Closed walks for free fermions on an infinite decorated chain of five sites per cell

Each site has one fermion mode, and the number of particles is free. H is the sum of h over all shifts of the site numbers by multiples of 5. Enclose the ground-state energy per cell, e₀, for
  (a) h = (c₁†c₅ − c₁†c₇ − c₂†c₃ − c₂†c₄ − c₂†c₅ − c₃†c₉ − c₄†c₅ − c₄†c₇ + c₅†c₈ + h.c.)
  (b) h = (−c₁†c₅ + c₁†c₇ − c₂†c₃ − c₂†c₄ − c₂†c₅ + c₃†c₉ − c₄†c₅ − c₄†c₇ + c₅†c₈ + h.c.) + c₁†c₁ + c₂†c₂ − c₃†c₃ − c₄†c₄ + c₅†c₅
  (c) h = (−c₁†c₅ − 2c₁†c₇ − 2c₂†c₃ − c₂†c₄ − 2c₂†c₅ − 2c₃†c₉ − 2c₄†c₅ − 2c₄†c₇ − 2c₅†c₈ + h.c.) − c₁†c₁ + c₂†c₂ + c₃†c₃ − c₄†c₄ + c₅†c₅

Bounds, including intermediate ones, are rounded outwards (lower ones down, upper ones up). Percentages come from the rounded numbers as printed.

(a) Let T be the one-particle matrix, with traces per cell. Filling its negative levels gives e₀ = (tr T − S)/2, with S = tr |T|. S is bounded through the traces of powers of T, which are sums over closed walks. Here tr T = 0. Applied to each site's unit vector, T, T² and T³ give the nonzero amplitudes (with × marking repeats)
  site 1: {−1, 1}, {−1, 1 ×2, 2 ×2}, {−6, −2, −1 ×3, 1 ×5, 5}
  site 2: {−1 ×5}, {−1 ×3, 1 ×7, 5}, {−8 ×2, −7, −6 ×2, −2 ×3, −1 ×6, 1 ×3}
  site 3: {−1 ×2, 1}, {−1, 1 ×5, 2, 3}, {−7, −6, −2 ×2, −1 ×4, 1 ×3, 6}
  site 4: {−1 ×4}, {−1, 1 ×8, 4}, {−8, −6 ×2, −5, −2 ×5, −1 ×5, 1 ×5}
  site 5: {−1 ×2, 1 ×2}, {−1 ×2, 1 ×6, 4}, {−8, −5, −2 ×2, −1 ×6, 1 ×6, 5, 6}
Their squared norms add up to tr T² = 2 + 5 + 3 + 4 + 4 = 18, tr T⁴ = 11 + 35 + 19 + 25 + 24 = 114 and tr T⁶ = 73 + 270 + 136 + 191 + 170 = 840. By Hölder's inequality, √((tr T²)³/tr T⁴) ≤ S ≤ √(n tr T²) for n sites. That is √(18³/114) ≤ S ≤ √(5·18), or 7.1524 ≤ S ≤ 9.4869.

By the rows' sums of absolute values, every level has a size x between 0 and 5. Sum over the levels a polynomial that is nonnegative there, and whose only odd power is x:
  (x − 2)²(5 − x)(x + 9) = −x⁴ + 57x² − 196x + 180, so S ≤ (−114 + 57·18 + 180·5)/196 = 453/49 ≤ 9.2449
  (2x² − 8x + 7)²(2x² + 16x + 39) = 8x⁶ − 172x⁴ + 1894x² − 3584x + 1911, so S ≤ (8·840 − 172·114 + 1894·18 + 1911·5)/3584 ≤ 8.5824
  x(2x − 5)²(5 − x)(8x² + 80x + 225) = −32x⁶ + 1300x⁴ − 18125x² + 28125x, so S ≥ (32·840 − 1300·114 + 18125·18)/28125 = 7.2864
Finally, e₀ = −S/2.

Hence −4.2912 ≤ e₀ ≤ −3.6432, a gap of 18% of the upper bound's depth below the spectrum's mean (at 0). A grid of wavevectors gives −4.054 (uncertified).

(b) Here tr T = 1. Applied to each site's unit vector, T, T² and T³ give the nonzero amplitudes
  site 1: {−1, 1 ×2}, {−2 ×2, −1 ×2, 1, 2, 3}, {−8, −2 ×4, −1 ×3, 1 ×3, 3, 7, 9}
  site 2: {−1 ×4, 1 ×2}, {−1 ×6, 1 ×4, 2, 6}, {−10, −8 ×2, −7, −4, −1 ×5, 1 ×5, 3 ×3, 8, 9}
  site 3: {−1 ×2, 1 ×2}, {−2 ×2, −1 ×4, 1 ×2, 4}, {−8, −6, −2 ×2, −1 ×3, 1 ×6, 2 ×3, 7, 9}
  site 4: {−1 ×4, 1}, {−2, −1 ×2, 1 ×7, 5}, {−9, −8, −7, −5, −2, −1 ×8, 1 ×3, 2, 9}
  site 5: {−1 ×3, 1 ×2}, {−2, −1 ×4, 1 ×4, 5}, {−10, −8, −5, −4, −2, −1 ×5, 1 ×3, 2 ×2, 7 ×2}
So tr T² = 3 + 6 + 4 + 5 + 5 = 23, tr T⁴ = 24 + 50 + 30 + 38 + 37 = 179 and tr T⁶ = 225 + 475 + 259 + 319 + 323 = 1601. By Hölder's inequality, √(23³/179) ≤ S ≤ √(5·23), or 8.2445 ≤ S ≤ 10.7239.

Now x ≤ 6:
  (x − 2)²(6 − x)(x + 10) = −x⁴ + 72x² − 256x + 240, so S ≤ (−179 + 72·23 + 240·5)/256 = 2677/256 ≤ 10.4571
  (x² − 4x + 3)²(x² + 8x + 19) = x⁶ − 23x⁴ + 235x² − 384x + 171, so S ≤ (1601 − 23·179 + 235·23 + 171·5)/384 = 39/4 = 9.75
  x(x − 3)²(6 − x)(2x² + 24x + 81) = −2x⁶ + 117x⁴ − 2349x² + 4374x, so S ≥ (2·1601 − 117·179 + 2349·23)/4374 ≥ 8.2958
Finally, e₀ = (1 − S)/2.

Hence −4.375 ≤ e₀ ≤ −3.6479, a gap of 18% of the upper bound's depth below the spectrum's mean (at 1/2). A grid of wavevectors gives −4.150.

(c) Here tr T = 1. Applied to each site's unit vector, T, T² and T³ give the nonzero amplitudes
  site 1: {−2, −1 ×2}, {2 ×2, 4, 6 ×3}, {−46, −34, −12 ×2, −10, −8 ×3, −6, −4 ×5, 6}
  site 2: {−2 ×4, −1, 1}, {−4, −2, 2 ×4, 4 ×4, 10, 18}, {−68, −66, −56, −46, −26, −22 ×2, −12, −10, −8 ×4, −4 ×4, 2, 4 ×2, 14, 26}
  site 3: {−2 ×3, 1}, {−4 ×2, 2 ×2, 4 ×4, 6, 8, 13}, {−68, −60, −44, −16 ×2, −12 ×3, −10 ×2, −8 ×4, −4, 4 ×3, 6, 8, 29}
  site 4: {−2 ×3, −1 ×2}, {2 ×5, 4 ×4, 6, 8, 14}, {−66, −56, −44, −26, −22, −18, −16 ×2, −14 ×2, −12, −10 ×2, −8 ×3, −4 ×3, 2, 4 ×2}
  site 5: {−2 ×3, −1, 1}, {−4, −2, 2, 4 ×5, 10, 14}, {−60, −56 ×2, −34, −20 ×2, −18, −12, −8 ×4, −4, 4, 8, 14, 22}
So tr T² = 6 + 18 + 13 + 14 + 14 = 65, tr T⁴ = 132 + 524 + 373 + 380 + 400 = 1809 and tr T⁶ = 4004 + 17348 + 12565 + 12436 + 13328 = 59681. By Hölder's inequality, √(65³/1809) ≤ S ≤ √(5·65), or 12.3211 ≤ S ≤ 18.0278.

Now x ≤ 10:
  (2x − 7)²(10 − x)(x + 17) = −4x⁴ + 827x² − 5103x + 8330, so S ≤ (−4·1809 + 827·65 + 8330·5)/5103 ≤ 17.2779
  (x² − 8x + 12)²(x² + 16x + 76) = x⁶ − 92x⁴ + 3760x² − 12288x + 10944, so S ≤ (59681 − 92·1809 + 3760·65 + 10944·5)/12288 ≤ 15.6554
  x(x − 5)²(10 − x)(2x² + 40x + 225) = −2x⁶ + 325x⁴ − 18125x² + 56250x, so S ≥ (2·59681 − 325·1809 + 18125·65)/56250 ≥ 12.6144
Finally, e₀ = (1 − S)/2.

Hence −7.3277 ≤ e₀ ≤ −5.8072, a gap of 24% of the upper bound's depth below the spectrum's mean (at 1/2). A grid of wavevectors gives −6.927.